A moment bootstrap for the attractive Hubbard model on the square lattice with diagonal bonds at n = 3/4

Spin-½ electrons move on an infinite two-dimensional lattice. The bond vectors, in the lattice basis, are of two types:
  α (sides): (1,0), (0,1), with t = 1
  β (diagonals): (1,1), (1,−1), with t = −0.5
Each site has eight bonds.

  H = −Σ_bonds t T_ij + Σ_sites U d_i,

with T_ij = Σ_σ (c†_iσ c_jσ + h.c.), n_i = n_i↑ + n_i↓ and d_i = n_i↑ n_i↓. Here U = −1. There are n = 3/4 electrons per site, and e is the ground-state energy per site. Which families of operators raise the lower bound on e most?

Bounds on e are rounded outwards (lower ones down, upper ones up). Gaps and percentages come from the rounded bounds.

For any operators O_a, the matrix ⟨O_a† O_b⟩ is positive semidefinite. The expectation values (moments) of a ground state averaged over the symmetries of H obey this. So the least energy of all symmetric moments that do, and that have the given density, is a lower bound, which a sum of squares certifies. Sites are named by position, so 10 is the site at (1,0). The equation of motion
  [c↑(11), H] = 0.5 [c↑(00) + c↑(02) + c↑(20) + c↑(22)] − [c↑(01) + c↑(10) + c↑(12) + c↑(21)] − n↓(11) c↑(11)
suggests which O to try.

Positive density matrices on single bonds, kept throughout, give e ≥ −4.6915. At that optimum the amplitudes g = ⟨c†_i↑ c_j↑⟩ around a site have Σg² = 8 × 0.3747² ≈ 1.123, above Pauli's limit ⟨n↑⟩(1 − ⟨n↑⟩) = 0.375 × 0.625 ≈ 0.234. Operators are taken from windows: those of radius 0 and 1, counted in bonds, around the sites 00 01 02 10 11 hold 5 and 19 sites. Taking as O every c_i and c†_i in the largest window gives −1.8484. That optimum has Σg² = 4 × 0.170² + 4 × 0.032² ≈ 0.120. The site is empty, spin up, spin down or doubly occupied with probabilities 0.6045, 0.0205, 0.0205 and 0.3545, for which Cauchy–Schwarz allows 0.0205(√0.6045 + √0.3545)² ≈ 0.039, so no state has these moments. Adding b_iσ = (2n_i,−σ − 1)c_iσ gives −1.6716.

Upper bounds come from trial states. Uncorrelated sites, filled at random so as to minimize just the on-site terms, have energy −0.375. A BCS state (on-site pair amplitudes up to 0.12) gives e ≤ −1.5450. Separate strips holding 3/4 of the bonds, in matrix-product states of bond dimension 50, give e ≤ −1.3774. A gap is the distance from a lower bound to −1.5450, relative to the energy −0.375 + 1.5450 = 1.1700 gained over the uncorrelated sites.

Each round now tries every remaining family and keeps the best. One-site operators fill the window of radius 1, and the others that of radius 0, which has 8 bonds. Here a pair i, j is a bond; a triple i, j, k is any three connected sites; ñ_i = n_i − 1; S is the spin. Adjoints and all spin components are included. The 4-site ρ is the density matrix of the sites 00 01 10 11. A ground state also has ⟨[H, O]⟩ = 0, which is tried for number-conserving O of low degree whose equation needs no new moments. Trials above a size limit were skipped. Each entry is the rise of the rounded lower bound, in percent of the distance 0.1266 from −1.6716 to the upper bound, and 0 stands for anything under 0.05.
family | new moments at first | round 1 | round 2 | round 3 | round 4 | round 5 | round 6
{n_i, n_i², S_i, c†_i c_j} | 132 | 0 | 0 | 0 | 0 | 0 | not tried
{c_i c_i, c_i c_j} | 53 | 0 | 0 | 0 | 0 | 0 | 0
ñ_i c_j | 103 | 2.7 | 2.3 | kept | kept | kept | kept
S_i c_j | 119 | 3.2 | kept | kept | kept | kept | kept
c†_i c_j c_j | 108 | 0.4 | 0.7 | 1.7 | 1.1 | kept | kept
S_i S_j | 20 | 0 | 0 | 0 | 0 | 0 | 0
S_i b_j | 119 | 0.7 | 1.0 | 1.0 | 0.5 | not tried | not tried
ñ_i b_j | 103 | 0.2 | 0.4 | 1.0 | 0.4 | 0.2 | kept
c†_i c_j c_k | 814 | 0 | 2.2 | 1.9 | kept | kept | kept
ñ_i ñ_j c_k | 570 | 0 | 0 | 0.2 | not tried | not tried | not tried
c_i c_j c_k | 194 | 0 | 0 | 0 | 0 | 0 | 0
4-site ρ | 157 | 0 | 0.1 | 0.2 | 0 | 0 | not tried
⟨[H, O]⟩ = 0 | 0 | no equations | no equations | no equations | 0 | 0.2 | 0.2
Once S_i c_j is in, the gain from c†_i c_j c_k grows from 0% to 2.2%. Once ñ_i c_j is in, the gain from c†_i c_j c_j grows from 0.7% to 1.7%.

In the ladder each row adds to those above it. The last columns are some uncertified means at one optimum. Sums and limits use their unrounded values.
added | moments | largest matrix | seconds for this solve alone | lower bound | gap | d_i | T_ij on α | T_ij on β | S_i·S_j on α | S_i·S_j on β | Σg² | its Cauchy–Schwarz limit
bonds only | 18 | 4 | <0.1 | −4.6915 | 269% | 0.195 | 1.499 | −1.499 | −0.270 | −0.270 | 1.123 | 0.221
c_i | 29 | 19 | <0.1 | −1.8484 | 26% | 0.355 | 0.682 | −0.130 | −0.031 | −0.006 | 0.120 | 0.039
b_i | 51 | 38 | <0.1 | −1.6716 | 11% | 0.204 | 0.683 | −0.102 | −0.077 | −0.039 | 0.119 | 0.217
S_i c_j | 170 | 54 | 0.1 | −1.6675 | 10% | 0.199 | 0.687 | −0.094 | −0.036 | −0.003 | 0.120 | 0.219
ñ_i c_j | 303 | 70 | 0.2 | −1.6646 | 10% | 0.194 | 0.691 | −0.088 | −0.040 | −0.004 | 0.121 | 0.222
c†_i c_j c_k | 1052 | 124 | 4 | −1.6622 | 10% | 0.191 | 0.691 | −0.090 | −0.042 | −0.003 | 0.121 | 0.223
c†_i c_j c_j | 1128 | 140 | 4 | −1.6608 | 9.9% | 0.189 | 0.690 | −0.092 | −0.043 | −0.005 | 0.121 | 0.224
ñ_i b_j | 1535 | 156 | 6 | −1.6605 | 9.9% | 0.188 | 0.690 | −0.093 | −0.043 | −0.005 | 0.121 | 0.224
⟨[H, O]⟩ = 0 | 1535 | 156 | 6 | −1.6603 | 9.9% | 0.188 | 0.690 | −0.092 | −0.043 | −0.005 | 0.121 | 0.224
A spin with eight neighbours has Σ_j S_i·S_j ≥ −2.5. In the row 'c_i', a site holds a spin with probability 0.041, which allows −0.103, yet the sum is −0.146. The later rows respect this to 0.01.

From the bound −1.6603 after round 6, leaving out c_i costs 0.0675; b_i costs 0.0128; S_i c_j costs 0.0022; c†_i c_j c_k costs 0.0014; c†_i c_j c_j costs 0.0013; ñ_i c_j costs 0.0011; ñ_i b_j costs 0.0003; ⟨[H, O]⟩ = 0 costs 0.0002.

The gap 0.1153 of the best bound splits among the terms of H by the difference of their uncertified means:
term | coefficient per site | mean in the bound | in the best trial state | part of the gap
d_i | −1 | 0.188 | 0.156 | 0.032
T_ij on α bonds | −2 | 0.690 | 0.681 | 0.018
T_ij on β bonds | 1 | −0.092 | −0.027 | 0.065

Result: −1.6603 ≤ e ≤ −1.5450, a gap of 9.9%.